Li₄Be¹⁵⁺ as an even chain of five: a lower bound from the local energy, built term by term

An electron moves around these fixed nuclei, with positions (x, y, z) in bohr:
  1: charge 4 at (0, 0, −1.256)
  2: charge 3 at (0, 0, −0.456)
  3: charge 3 at (0, 0, 0.344)
  4: charge 3 at (0, 0, 1.144)
  5: charge 3 at (0, 0, 1.944)
E is the ground-state energy. In atomic units, without the constant repulsion between the nuclei, H = −∇²/2 + V, where V is the sum over the nuclei of −(charge)/(distance from the nucleus). Write Δ for ∇².
A variational calculation with many Gaussians gives E ≈ −17.32 (computed). The task is to prove a lower bound without a basis set.

Terms that are alike share a coefficient, and are written as sums:
  Σ is over all the nuclei
  Σ_A is over nucleus 1
  Σ_B is over nucleus 2
  Σ_C is over nucleus 3
  Σ_D is over nucleus 4
  Σ_F is over nucleus 5
  Σ_K is over the pair (1, 2), 0.80 apart
  Σ_L is over the pair (2, 3), 0.80 apart
  Σ_M is over the pair (3, 4), 0.80 apart
  Σ_N is over the pair (4, 5), 0.80 apart
Inside a sum, a is the electron's distance from the first nucleus and b from the second. So |∇a| = 1 and Δa = 2/a, and c = ∇a·∇b is the cosine of the angle between the directions to the two nuclei. Also r² = x² + y² + z².

The local energy of φ = exp(−S) is
  W = Hφ/φ = V + ΔS/2 − |∇S|²/2.
For any state ψ, integration by parts gives ⟨ψ|H − W|ψ⟩ = ∫|∇ψ − ψ∇φ/φ|²/2 ≥ 0, so E ≥ inf W (Barta's inequality). Here S must be finite inside the region. It may have cusps, but no kink across a surface, which would add a delta function to W. W is concave in the coefficients of S, so optimizing them is a convex problem with one constraint for each configuration, and only a few constraints are active. Adding a multiple of f to S changes W at the rate Δf/2 − ∇S·∇f. It can raise the best bound by at most its coefficient times the sum of these rates, weighted by the active constraints' Lagrange multipliers. Limits are for ε → 0⁺. Where W diverges, the constraint is that its leading coefficient is not negative, and the rates are those of that coefficient. The rates use the printed coefficients. Multipliers and optimized values are only computed. The multipliers add up to 1, apart from those where W diverges, and negligible ones are left out. “Proved” means that W ≥ the bound was verified for all configurations by interval arithmetic on boxes, with 1/r as a coordinate far away, and with each pole bounded through its coefficient. Proved bounds are rounded down, and the gaps and their percentages come from the bounds and E as printed.

Start with S = α Σ_A(a) + β Σ_B(a) + γ Σ_C(a) + δ Σ_D(a) + η Σ_F(a), a product of orbitals on all the nuclei. W's poles at the nuclei must not be negative, so α ≥ 4, β ≥ 3, γ ≥ 3, δ ≥ 3 and η ≥ 3. But far away all the ∇a are parallel, so |∇S|² tends to at least 256, and the best bound is only −128. S needs each cusp only near its own nucleus.

Each new term comes from a scan of simple ones, with additive constants sized from the variational calculation. Every candidate in turn is added, with all the coefficients roughly optimized, and one is picked by how close its bound comes to the computed E, with a penalty for a long formula. The other candidates shown are sampled afterwards, favouring those that gain, but leaving out any that beat it or nearly tie. Pairs of the candidates shown are tried too, though some may be skipped. A pair is kept only if it looks clearly better than those tried that include the term picked and have no tiny coefficient. The search also tries dropping a term that it added earlier. These tries are reported only when they are adopted.

Round 1. About 430 candidates are tried for a term ζf, including these:
  f = Σ_N(ab/(a + b)), Δf = Σ_N(2a/(b(a + b)) + 2b/(a(a + b)) + 2c/(a + b) − 2a(2 + c)/(a + b)² − 2b(2 + c)/(a + b)² + 4ab(1 + c)/(a + b)³).
  f = Σ_L(1/(0.2 + ab)), Δf = Σ_L(−2a/(b(0.2 + ab)²) − 2b/(a(0.2 + ab)²) − 2c/(0.2 + ab)² + 2a²/(0.2 + ab)³ + 2b²/(0.2 + ab)³ + 4abc/(0.2 + ab)³).
  f = ln(Σ(exp(−3a))), for which, with m for the sum, ∇m = Σ((−3 exp(−3a))∇a), Δm = Σ((9 − 6/a) exp(−3a)) and Δf = Δm/m − |∇m|²/m².
  f = Σ_M(a/(0.1 + b)), Δf = Σ_M(2/(a(0.1 + b)) − 2a/(b(0.1 + b)²) − 2c/(0.1 + b)² + 2a/(0.1 + b)³).
  f = Σ_M(ab/(0.1 + a + b)), Δf = Σ_M(2a/(b(0.1 + a + b)) + 2b/(a(0.1 + a + b)) + 2c/(0.1 + a + b) − 2a(2 + c)/(0.1 + a + b)² − 2b(2 + c)/(0.1 + a + b)² + 4ab(1 + c)/(0.1 + a + b)³).
  f = ln(Σ(1/(2 + a))), for which, with m for the sum, ∇m = Σ((−1/(2 + a)²)∇a), Δm = Σ(2/(2 + a)³ − 2/(a(2 + a)²)) and Δf = Δm/m − |∇m|²/m².
With all the coefficients optimized again:
  f | best ζ | bound
  Σ_N(ab/(a + b)) | 15 | −66.7
  Σ_L(1/(0.2 + ab)) | −0.83 | −29.2
  ln(Σ(exp(−3a))) | −1.3 | −18.0
  Σ_M(a/(0.1 + b)) | −0.39 | −59.3
  Σ_M(ab/(0.1 + a + b)) | 12 | −47.6
  ln(Σ(1/(2 + a))) | −32 | −19.4
Keep ln(Σ(exp(−3a))), so that S = α Σ_A(a) + β Σ_B(a) + γ Σ_C(a) + δ Σ_D(a) + η Σ_F(a) + ζ ln(Σ(exp(−3a))).
With ζ = −1.26, η = 0.08, δ = 0.3, γ = 0.29, β = −0.17 and α = 0.7, E ≥ −17.98 is proved, which leaves a gap of 0.66 to the computed E.
At the optimum, the active constraints are:
  (1) (0.36, 0, 0.49), 0.39 from nucleus 3: multiplier 0.44
  (2) (0, 0, −0.1), 0.36 from nucleus 2: multiplier 0.4
  (3) (0, 0, −1.41), 0.15 from nucleus 1: multiplier 0.14
  (4) (0, 0, 1.36), 0.22 from nucleus 4: multiplier 0.02
  (5) (ε, 0, −0.456), on nucleus 2: εW → β − 2.52ζ − 3 (to three digits), multiplier 0.011

Round 2. About 420 candidates are tried for a term κf, including these:
  f = Σ_F(1/(0.5 + a²)), Δf = Σ_F(8a²/(0.5 + a²)³ − 6/(0.5 + a²)²).
  f = Σ_F(1/(0.2 + a²)), Δf = Σ_F(8a²/(0.2 + a²)³ − 6/(0.2 + a²)²).
  f = Σ_C(ln(0.5 + a²)), Δf = Σ_C(6/(0.5 + a²) − 4a²/(0.5 + a²)²).
  f = Σ_N(ln(0.5 + ab)), Δf = Σ_N(2a/(b(0.5 + ab)) + 2b/(a(0.5 + ab)) + 2c/(0.5 + ab) − a²/(0.5 + ab)² − b²/(0.5 + ab)² − 2abc/(0.5 + ab)²).
With all the coefficients optimized again:
  f | rates at (1), (2), (3), (4), (5) | weighted sum | best κ | bound
  Σ_F(1/(0.5 + a²)) | 0.052, −0.038, 0.25, −7.0, 0 | −0.097 | no gain (meaning under about 1% of what is left to gain)
  Σ_F(1/(0.2 + a²)) | 0.13, −0.030, 0.26, −14, 0 | −0.20 | no gain
  Σ_C(ln(0.5 + a²)) | −0.15, 3.9, −4.5, −3.0, 0 | 0.80 | 0.38 | −17.70
  Σ_N(ln(0.5 + ab)) | 0.32, 0.85, −3.1, 1.3, 0 | 0.073 | 0.28 | −17.95
Keep Σ_C(ln(0.5 + a²)), so that S = α Σ_A(a) + β Σ_B(a) + γ Σ_C(a) + δ Σ_D(a) + η Σ_F(a) + ζ ln(Σ(exp(−3a))) + κ Σ_C(ln(0.5 + a²)).
With κ = 0.38, ζ = −1.253, η = 0.35, δ = −0.01, γ = −0.137, β = −0.157 and α = 0.7, E ≥ −17.72 is proved, which leaves a gap of 0.40.
At the optimum, the active constraints are:
  (1) (0.288, 0, −0.415), 0.29 from nucleus 2: multiplier 0.82
  (2) (0, 0, −1.41), 0.15 from nucleus 1: multiplier 0.08
  (3) (0, 0, −0.12), 0.34 from nucleus 2: multiplier 0.07
  (4) (0, 0, 1.3), 0.16 from nucleus 4: multiplier 0.03
  (5) (ε, 0, −0.456), on nucleus 2: εW → β − 2.52ζ − 3 (to three digits), multiplier 0.049
  (6) (ε, 0, 0.344), on nucleus 3: εW → γ − 2.5ζ − 3 (to three digits), multiplier 0.035

Round 3. About 410 candidates are tried for a term νf, including these:
  f = Σ_N((a − b)²), Δf = Σ_N(12 − 4a/b − 4b/a − 4c).
  f = Σ_L(ln(a² + b²)), Δf = Σ_L(12/(a² + b²) − 4a²/(a² + b²)² − 4b²/(a² + b²)² − 8abc/(a² + b²)²).
  f = Σ_K(1/(a + b)), Δf = Σ_K(−2/(a(a + b)²) − 2/(b(a + b)²) + 4(1 + c)/(a + b)³).
  f = z/(0.5 + r²)², Δf = 24r²z/(0.5 + r²)⁴ − 20z/(0.5 + r²)³.
  f = ln(30 Σ_A(exp(−8a)) + Σ_B(exp(−8a)) + Σ_C(exp(−8a)) + Σ_D(exp(−8a)) + Σ_F(exp(−8a))).
With all the coefficients optimized again:
  f | rates at (1), (2), (3), (4), (5), (6) | weighted sum | best ν | bound
  Σ_N((a − b)²) | −0.014, −0.15, −0.49, 5.1, 0, 0 | 0.095 | 0.20 | −17.69
  Σ_L(ln(a² + b²)) | 0.23, −6.0, 18, −3.5, 0, 0 | 0.86 | 0.022 | −17.70
  Σ_K(1/(a + b)) | 1.7, 4.7, −0.021, 0.32, −1.6, 0 | 1.7 | 0.025 | −17.68
  z/(0.5 + r²)² | 2.1, −1.7, 6.7, 1.2, 0, 0 | 2.1 | 0.048 | −17.65
  ln(30 Σ_A(exp(−8a)) + Σ_B(exp(−8a)) + Σ_C(exp(−8a)) + Σ_D(exp(−8a)) + Σ_F(exp(−8a))) | 5.2, −13, 4.9, −25, −7.6, −8.0 | 2.2 | 0.011 | −17.69
Keep z/(0.5 + r²)², so that S = α Σ_A(a) + β Σ_B(a) + γ Σ_C(a) + δ Σ_D(a) + η Σ_F(a) + ζ ln(Σ(exp(−3a))) + κ Σ_C(ln(0.5 + a²)) + νz/(0.5 + r²)².
With ν = 0.05, κ = 0.31, ζ = −1.257, η = 0.16, δ = 0.24, γ = −0.146, β = −0.167 and α = 0.7, E ≥ −17.66 is proved, which leaves a gap of 0.34.

So far, S = 0.7 Σ_A(a) − 0.167 Σ_B(a) − 0.146 Σ_C(a) + 0.24 Σ_D(a) + 0.16 Σ_F(a) − 1.257 ln(Σ(exp(−3a))) + 0.31 Σ_C(ln(0.5 + a²)) + 0.05z/(0.5 + r²)²
gives E ≥ −17.66. The gap is 2.0% of the binding energy, −E.

The search went further. Those steps are left out, as each gained little or was not proved, but they did lead to a better bound. The best one proved is E ≥ −17.63, which leaves a gap of 0.31, and comes from
  S = 0.73 Σ_A(a) − 0.194 Σ_B(a) − 0.17 Σ_C(a) + 0.25 Σ_D(a) + 0.16 Σ_F(a) − 1.268 ln(Σ(exp(−3a))) + 0.35 Σ_C(ln(0.5 + a²)) + 0.09z/(0.5 + r²)² + 0.01 Σ_B(1/(0.2 + a²)).